He⁺ in a hard sphere with a magnetic field

In atomic units and without spin, H = ½(p + A)² − 2/r, with A = 2(−y, x, 0), in the continuum ball r < 1, with ψ = 0 at its wall. Enclose E, the lowest level with L_z = −1 and even parity in z. Levels are counted within that sector.

Bounds are rounded outwards (lower ones and floors down, upper ones up). Gaps come from the printed numbers.

Split off U = 2(x² + y²), which is at least 0 in the ball. The rest, including 2L_z, separates, and local energies bound its first levels:
level | orbital | at least
1 | 2p | 4.30
2 | 4f | 19.36
3 | 3p | 23.07

Try f = r(1 − r)Y(1, −1), where Y(ℓ, m) are normalized spherical harmonics with Condon–Shortley signs.
  (x² + y²)Y(1, −1) = r²[(4/5)Y(1, −1) − (2√14/35)Y(3, −1)], and ⟨r²⟩ = 5/12.
With ⟨½p²⟩ = 21/2 and ⟨1/r⟩ = 7/4, E ≤ 10.5 − 3.5 − 2 + 2/3 ≤ 5.67, and the variance is 37.80. Temple's bound E ≥ ⟨H⟩ − variance/(ρ − ⟨H⟩) needs a floor ρ under level 2 but above ⟨H⟩, and 19.36 is one.

With ρ = 19.36 as the floor for level 2, the single function f gives E ≥ 5.667 − 37.80/13.69 ≥ 2.9. Two orthogonal functions, each normalized, do better:
function | row of H | row of H² | coefficient
r(1 − r)Y(1, −1) | 5.6667, 4.1828 | 69.9152, 239.8527 | 5
r(1 − r)(r − 5/8)Y(1, −1) | 4.1828, 26.8327 | 239.8527, 1283.2604 | −1
That mixture has ⟨H⟩ ≈ 126.6722/26 ≈ 4.8720, ⟨H²⟩ ≈ 632.6134/26 ≈ 24.3313 and variance 0.595, so 4.830 ≤ E ≤ 4.872.

Lehmann's lower bound is Temple's for the best mixture. Here it and Ritz's upper bound use polynomials in r, x, y and z that vanish at the wall, and Δ ≈ 15.0 is the distance to level 2.
degree | functions | Lehmann from 19.36 | Ritz | gap/Δ | seconds, given the matrices
2 | 1 | 2.9 | 5.7 | 0.19 | 0.004
3 | 2 | 4.835 | 4.871 | 0.0024 | 0.004
4 | 4 | 4.845 | 4.864 | 0.0013 | 0.004
5 | 6 | 4.860011 | 4.860077 | 4.4e-6 | 0.004
6 | 9 | 4.860023 | 4.860076 | 3.5e-6 | 0.004
8 | 16 | 4.860071843 | 4.860071883 | 2.7e-9 | 0.005

The best function has ⟨x² + y²⟩ ≈ 0.275 (f has 0.333), and its largest weights are 0.99988 on Y(1, −1) and 1.2e-4 on Y(3, −1) (uncertified).

Scaling the applied field:
factor | steps in s | level 2's floor before | after | lower | upper
0.1 | 0 | 21.16 | 21.16 | 6.1096 | 6.1097
0.3 | 0 | 20.76 | 20.76 | 5.7546 | 5.7547
0.7 | 0 | 19.96 | 19.96 | 5.1780 | 5.1781
1 | 0 | 19.36 | 19.36 | 4.8600 | 4.8601
1.3 | 0 | 18.76 | 18.76 | 4.6365 | 4.6366